A relativistic kinetic energy with a quadratic-plus-quartic potential in three dimensions

(a) A particle in three dimensions has H = √(p² + M²) + V with M = 1 and V = 4r⁴ + r²/2 (ħ = c = 1). Enclose its lowest energy E₀.
(b) Enclose its lowest energy E₀ with angular momentum ℓ = 1. The rest is as in (a).
(c) Enclose its lowest energy E₀ with angular momentum ℓ = 2. The rest is as in (a).

Bounds are rounded outwards (lower ones down, upper ones up), and Kato's constant is rounded down. Gaps and percentages come from the rounded numbers as printed.

(a) As e^(−t|p|) preserves positivity, Barta's |p| ≥ (|p|φ)/φ holds for φ > 0. On the Poisson kernel b(b² + r²)^(−2), and on its integral over b, |p| acts as −∂/∂b. By Cauchy–Schwarz, √(p² + M²) ≥ k|p| + M√(1 − k²) for 0 ≤ k ≤ 1.

Kato's inequality has the constant 2/π > 5/8 here, so |p| ≥ (5/8)/r. With k = 4/5 and U = V + (4/5)((5/8)/r),
  r(U − 5/4) = 4r⁵ + r³/2 − 5r/4 + 1/2 = (r − 1/2)²(4r³ + 4r² + 3r + 2) + r³/2 ≥ 0
so E₀ ≥ 5/4 + 3/5 = 37/20 = 1.85.

φ = (1/4 + r²)^(−1) gives |p| ≥ 1/(1/4 + r²). With k = 12/13 and U = V + (12/13)(1/(1/4 + r²)),
  (4r² + 1)(U − 17/8) = 16r⁶ + 6r⁴ − 8r² + 163/104 = 16r²(r² − 1/4)² + 14(r² − 9/28)² + 11/91 ≥ 0
so E₀ ≥ 17/8 + 5/13 = 261/104 > 2.50.

φ = (16/25 + r²)^(−2) gives |p| ≥ (12/5 − 5r²/4)/(16/25 + r²). With k = 12/13 and U = V + (12/13)((12/5 − 5r²/4)/(16/25 + r²)),
  (25r² + 16)(U − 37/15) = 100r⁶ + 153r⁴/2 − 3218r²/39 + 3104/195 = (r² − 1/3)²(100r² + 859/6) + 71r²/39 + 37/3510 ≥ 0
so E₀ ≥ 37/15 + 5/13 = 556/195 > 2.85.

Upper bound. The state ψ = e^(−a²r²/2) has ⟨H⟩ ≤ √(3a²/2 + 1) + 15/a⁴ + 3/(4a²), by concavity of the root. That is least near a = 2.26, and a = 7/3 gives E₀ ≤ √330/6 + 1215/2401 + 27/196 < 3.68.

So 2.85 ≤ E₀ ≤ 3.68, a gap of 33% of the height above M + min V (2.49). Numerically (uncertified) E₀ ≈ 3.485. On the same scale the lower bounds 1.85, 2.50 and 2.85 miss it by 66%, 40% and 26%, and the upper by 7.8%.

(b) Writing ψ = rYf(r), with Y a spherical harmonic, makes f a radial function in 5 dimensions, on which |p| acts as it does there. On the Poisson kernel b(b² + r²)^(−3), and on its integral over b, |p| acts as −∂/∂b.

Kato's inequality has the constant π/2 > 25/16 here, so |p| ≥ (25/16)/r. With k = 12/13 and U = V + (12/13)((25/16)/r),
  r(U − 3) = 4r⁵ + r³/2 − 3r + 75/52 = (r − 3/5)²(4r³ + 24r²/5 + 241r/50 + 625/156) + 967r²/19500 + 589r/8125 ≥ 0
so E₀ ≥ 3 + 5/13 = 44/13 > 3.38.

φ = (1/4 + r²)^(−2) gives |p| ≥ 2/(1/4 + r²). With k = 24/25 and U = V + (24/25)(2/(1/4 + r²)),
  (4r² + 1)(U − 15/4) = 16r⁶ + 6r⁴ − 29r²/2 + 393/100 = 16r²(r² − 1/2)² + 22(r² − 37/88)² + 359/8800 ≥ 0
so E₀ ≥ 15/4 + 7/25 = 403/100 = 4.03.

φ = (16/25 + r²)^(−3) gives |p| ≥ (4 − 5r²/4)/(16/25 + r²). With k = 24/25 and U = V + (24/25)((4 − 5r²/4)/(16/25 + r²)),
  (25r² + 16)(U − 4) = 100r⁶ + 153r⁴/2 − 122r² + 32 = 100r²(r² − 1/2)² + (353/2)(r² − 147/353)² + 983/706 ≥ 0
so E₀ ≥ 4 + 7/25 = 107/25 = 4.28.

Upper bound. The state f = e^(−a²r²/2) has ⟨H⟩ ≤ √(5a²/2 + 1) + 35/a⁴ + 5/(4a²), by concavity of the root. That is least near a = 2.52, and a = 5/2 gives E₀ ≤ √266/4 + 112/125 + 1/5 = 137/125 + √266/4 < 5.18.

So 4.28 ≤ E₀ ≤ 5.18, a gap of 23% of the height above M + min V (3.99). Numerically (uncertified) E₀ ≈ 4.991. On the same scale the lower bounds 3.38, 4.03 and 4.28 miss it by 40%, 24% and 18%, and the upper by 4.7%.

(c) Writing ψ = r²Yf(r), with Y a spherical harmonic, makes f a radial function in 7 dimensions, on which |p| acts as it does there. On the Poisson kernel b(b² + r²)^(−4), and on its integral over b, |p| acts as −∂/∂b.

Kato's inequality has the constant 8/π > 5/2 here, so |p| ≥ (5/2)/r. With k = 24/25 and U = V + (24/25)((5/2)/r),
  r(U − 23/5) = 4r⁵ + r³/2 − 23r/5 + 12/5 = (r − 2/3)²(4r³ + 16r²/3 + 35r/6 + 27/5) + r²/135 + r/135 ≥ 0
so E₀ ≥ 23/5 + 7/25 = 122/25 = 4.88.

φ = (4/9 + r²)^(−3) gives |p| ≥ 4/(4/9 + r²). With k = 24/25 and U = V + (24/25)(4/(4/9 + r²)),
  (9r² + 4)(U − 53/10) = 36r⁶ + 41r⁴/2 − 457r²/10 + 334/25 = (r² − 1/2)²(36r² + 101/2) + 6(r² − 7/20)² ≥ 0
so E₀ ≥ 53/10 + 7/25 = 279/50 = 5.58.

φ = (16/25 + r²)^(−4) gives |p| ≥ (28/5 − 5r²/4)/(16/25 + r²). With k = 24/25 and U = V + (24/25)((28/5 − 5r²/4)/(16/25 + r²)),
  (25r² + 16)(U − 27/5) = 100r⁶ + 153r⁴/2 − 157r² + 48 = (r² − 1/2)²(100r² + 1528/9) + (121/18)(r² − 10/11)² ≥ 0
so E₀ ≥ 27/5 + 7/25 = 142/25 = 5.68.

Upper bound. The state f = e^(−a²r²/2) has ⟨H⟩ ≤ √(7a²/2 + 1) + 63/a⁴ + 7/(4a²), by concavity of the root. That is least near a = 2.73, and a = 8/3 gives E₀ ≤ √233/3 + 5103/4096 + 63/256 < 6.59.

So 5.68 ≤ E₀ ≤ 6.59, a gap of 17% of the height above M + min V (5.40). Numerically (uncertified) E₀ ≈ 6.398. On the same scale the lower bounds 4.88, 5.58 and 5.68 miss it by 28%, 15% and 13%, and the upper by 3.6%.